Delsarte–Yudin bounds for 6 particles on the sphere S² with the soft-core repulsion 1/(1 + (r/1.5)³)

N = 6 classical particles lie on the unit sphere in ℝ³, and r is the chord between two. The energy E sums 1/(1 + (r/1.5)³) over all 15 pairs, and E₀ is its minimum. Particles may coincide.

Bounds, including those on the energy's second difference in N, are rounded outwards (lower ones down, upper ones up). Gaps and the slack on the trial come from the printed bounds.

Write 1/(1 + (r/1.5)³) as f(t), with t = x·y = 1 − r²/2. The zonal polynomials of S² are P₁ = t, P₂ = (3t² − 1)/2, P₃ = (5t³ − 3t)/2, P₄ = (35t⁴ − 30t² + 3)/8, P₅ = (63t⁵ − 70t³ + 15t)/8, … By the addition theorem, each structure factor S_k = 1 + (1/3) Σ_pairs P_k(t) is a sum of squares. For h = Σ c_k P_k,
E = 18 c₀ − 3 h(1) + Σ_pairs (f − h) + 3 Σ_(k≥1) c_k S_k,
so E₀ ≥ 18 c₀ − 3 h(1) if h ≤ f and c₁, c₂, … ≥ 0. Numerically f = 0.589 + 0.371 P₁ + 0.0796 P₂ − 0.00945 P₃ − 0.0159 P₄ − 0.00828 P₅ − 0.00324 P₆ + … The negative P₃ term rules out h = f.

Linear programs find h, and interval arithmetic proves h ≤ f. The dual optimum (uncertified) gives a particle w partners at each contact point t, and its first negative S_k shows the least degree worth trying next.
degree | t (w) with w ≥ 0.01 | f(t) | lower bound | next S_k ≤ −0.002 (k ≤ 30) | seconds
1 | −0.2 (5) | 0.476 | 7.137 | S₂ = −1.2 | 0.03
2 | −1 (0.35), −0.245 (4.3), 1 (0.39) | 0.297, 0.462, 1 | 7.3920 | S₅ = −0.39 | 0.03
5 | −0.895 (0.35), −0.263 (4.2), 1 (0.43) | 0.314, 0.457, 1 | 7.3936 | – | 0.06

The best of 300 descents has, numerically, the point group Oh and the same distances around every particle. Its pairs lie at t = −1 (×3), 0 (×12), where f = 0.2967, 0.5441. Its S_k start 0, 0, 0, 3.5, 0, 0.75. Its verified energy gives 7.3936 ≤ E₀ ≤ 7.4188. Random positions average 8.834, so the correlation energy (the amount that the upper bound saves) is 1.415. Relative to the correlation energy, the gap is 20% at degree 1, 1.9% at 2 and 1.8% at 5.

A short certificate is exactly
h = 0.5773 + 0.3516 P₁ + 0.071 P₂,
with h ≤ f proved on 17 subintervals. It has h(1) = 0.9999 against f(1) = 1, so E₀ ≥ 7.3917. Its slack on the trial is 0.0271. From unrounded values, the S_k supply under 0.1% of that. The table shares out the rest, assigning the trial's pairs to the nearest local minimum of f − h.
t | P₁, P₂ | f | h | pairs | share of slack
−1 | −1, 1 | 0.29670 | 0.29670 | 3 | under 0.1%
−0.246 | −0.246, −0.409 | 0.46177 | 0.46175 | 12 | over 99.9%
1 | 1, 1 | 1.00000 | 0.99990 | 0 | 0%

The same h gives E₀ ≥ 0.28865N² − 0.49995N for every N.
N | lower | trial's sites × occupancy | upper
4 | 2.61860 | 4×1 | 2.61979
5 | 4.7165 | 5×1 | 4.7424
6 | 7.3917 | 6×1 | 7.4188
7 | 10.644 | 2×2 + 3×1 | 10.749
8 | 14.47400 | 4×2 | 14.47914
With the best bounds for 6, this puts E₀(7) − 2E₀(6) + E₀(5) between 0.52 and 0.71.